Building a superpotential for a double Gaussian well in four dimensions, one function at a time

In the continuum in four dimensions, H = −∇² + V(r) (ħ = 1, mass ½), with V(r) = −50e^(−r²) + 20e^(−4r²). Bound the lowest level E with ℓ = 0 and with ℓ = 2 by factorizing H. Errors are relative to the binding energy.

Bounds are rounded outwards (lower ones down, upper ones up). Errors come from the printed numbers, unless stated otherwise.

For ℓ = 0 and any φ(r), let A = d/dr − 3/(2r) + φ. On reduced radial functions H = A†A + L, where L = V + φ′ + 3φ/r − φ², so E ≥ inf L (Barta), as A†A ≥ 0. If the solution of Au = 0 has a finite norm and energy, it gives the upper bound ⟨L⟩. Maximizing inf L is a convex problem. Of 27 candidate terms, each step adds the one that does best and can be rounded and proved in interval arithmetic, with near ties going to the shorter formula. A few of the others, picked by rank, are compared with it, using unrounded and uncertified optima. The tables give each step's bounds, L at a few radii, and the time to round and prove the lower bound. Errors are measured from the middle of the node count's interval.

1. Alone, r/(4 + r²) leaves an error of 8.3%. Using r e^(−0.25r²) instead would make it 1.1 times as large, and using r/√(1 + r²) instead would make it 1.3 times as large. With φ = 18r/(4 + r²), L = 72/(4 + r²) − 360r²/(4 + r²)² − 50e^(−r²) + 20e^(−4r²) ≥ −20.6, tightest at r ≈ 0.66. Here u = r^(3/2) (4 + r²)⁻⁹.
2. Adding r e^(−4r²) removes 76% of the error. That gain would be 88% as large with r/√(0.25 + r²), under 1% with 1/√r and under 1% with a constant. With φ = 19.4r/(4 + r²) − 2.2r e^(−4r²), L = 77.6/(4 + r²) − 415.16r²/(4 + r²)² − 50e^(−r²) + 11.2e^(−4r²) + 17.6r²e^(−4r²) + 85.36r²e^(−4r²)/(4 + r²) − 4.84r²e^(−8r²) ≥ −19.4, tightest at r ≈ 0 and 0.74. Here u = r^(3/2) (4 + r²)^(−9.7) exp(−0.275e^(−4r²)).
3. Adding r/√(1 + r²) removes 42% of the error. That gain would be 85% as large with r e^(−5r), 58% with 1/(0.2 + r) and 50% with a constant. With φ = 35r/(4 + r²) − 1.76r e^(−4r²) − 4.29r/√(1 + r²), φ′ = −35(2 + r)(r − 2)/(4 + r²)² + 1.76(8r² − 1)e^(−4r²) − 4.29/(1 + r²)^(3/2) and L ≥ −19.24, tightest at r ≈ 0.73.
4. Adding r e^(−5r) removes 41% of the error. That gain would be 82% as large with e^(−5r). With φ = 35.4r/(4 + r²) − 2.3r e^(−4r²) − 4.37r/√(1 + r²) + 1.8r e^(−5r), φ′ = −35.4(2 + r)(r − 2)/(4 + r²)² + 2.3(8r² − 1)e^(−4r²) − 4.37/(1 + r²)^(3/2) + (1.8 − 9r)e^(−5r) and L ≥ −19.15, tightest at r ≈ 0.33 and 0.78.
5. Adding r/(0.04 + r²) removes 42% of the error. That gain would be 88% as large with r e^(−0.5r). With φ = 36r/(4 + r²) − 2.2r e^(−4r²) − 4.35r/√(1 + r²) + 6r e^(−5r) − 0.16r/(0.04 + r²), φ′ = −36(2 + r)(r − 2)/(4 + r²)² + 2.2(8r² − 1)e^(−4r²) − 4.35/(1 + r²)^(3/2) + (6 − 30r)e^(−5r) + 4(1 + 5r)(5r − 1)/(1 + 25r²)² and L ≥ −19.096, tightest at r ≈ 0.36, 0.73 and 1.9.

A validated node count gives −19.02222 < E < −19.02221.
step | lower | error | upper | error | L(0.2) | L(0.42) | L(0.65) | L(0.92) | L(1) | time
1 | −20.6 | 8.3% | −18.936 | 0.45% | −14.1 | −18.4 | −20.6 | −18.9 | −18.0 | 20 ms
2 | −19.4 | 2.0% | −19.0125 | 0.051% | −19.13 | −18.90 | −19.32 | −19.01 | −18.64 | 60 ms
3 | −19.24 | 1.1% | u ∉ L² | – | −19.05 | −18.93 | −19.19 | −19.00 | −18.79 | 0.2 s
4 | −19.15 | 0.67% | u ∉ L² | – | −18.73 | −19.08 | −19.08 | −19.03 | −18.88 | 0.2 s
5 | −19.096 | 0.39% | u ∉ L² | – | −19.059 | −19.080 | −19.081 | −18.959 | −18.836 | 0.3 s

Refitting without one term multiplies the final unrounded error by 8.4 (r/(4 + r²)), 12 (r e^(−4r²)), 2.0 (r/√(1 + r²)), 1.9 (r e^(−5r)) and 1.7 (r/(0.04 + r²)).

For ℓ = 2, L = V + φ′ + 7φ/r − φ².

1. Alone, r e^(−0.25r²) leaves an error of 12%. Using r e^(−0.5r) instead would make it 4.9 times as large, and using r/(4 + r²) instead would make it 5.8 times as large. With φ = 5r e^(−0.25r²), L = 40e^(−0.25r²) − 2.5r²e^(−0.25r²) − 25r²e^(−0.5r²) − 50e^(−r²) + 20e^(−4r²) ≥ −3.99, tightest at r ≈ 0.98.
2. Adding r e^(−4r²) removes 58% of the error. That gain would be 97% as large with r/√(0.25 + r²). With φ = 4.9r e^(−0.25r²) − 1.6r e^(−4r²), L = 39.2e^(−0.25r²) − 2.45r²e^(−0.25r²) − 24.01r²e^(−0.5r²) − 50e^(−r²) + 7.2e^(−4r²) + 12.8r²e^(−4r²) + 15.68r²e^(−4.25r²) − 2.56r²e^(−8r²) ≥ −3.75, tightest at r ≈ 0.97.
3. Adding r/√(0.25 + r²) removes 43% of the error. That gain would be 95% as large with e^(−5r). With φ = 5.7r e^(−0.25r²) − 0.94r e^(−4r²) − 0.732r/√(0.25 + r²), φ′ = 2.85(2 − r²)e^(−0.25r²) + 0.94(8r² − 1)e^(−4r²) − 1.464/(1 + 4r²)^(3/2) and L ≥ −3.674, tightest at r ≈ 0.87 and 1.5.

A validated node count gives −3.5748 < E < −3.5747.
step | lower | error | upper | error | L(0.4) | L(0.74) | L(1) | L(1.4) | L(2) | time
1 | −3.99 | 12% | u ∉ L² | – | 2.29 | −3.40 | −3.99 | −3.92 | −3.41 | 20 ms
2 | −3.75 | 4.9% | u ∉ L² | – | −2.83 | −3.49 | −3.75 | −3.61 | −3.10 | 90 ms
3 | −3.674 | 2.8% | u ∉ L² | – | −3.074 | −3.613 | −3.640 | −3.652 | −2.977 | 0.1 s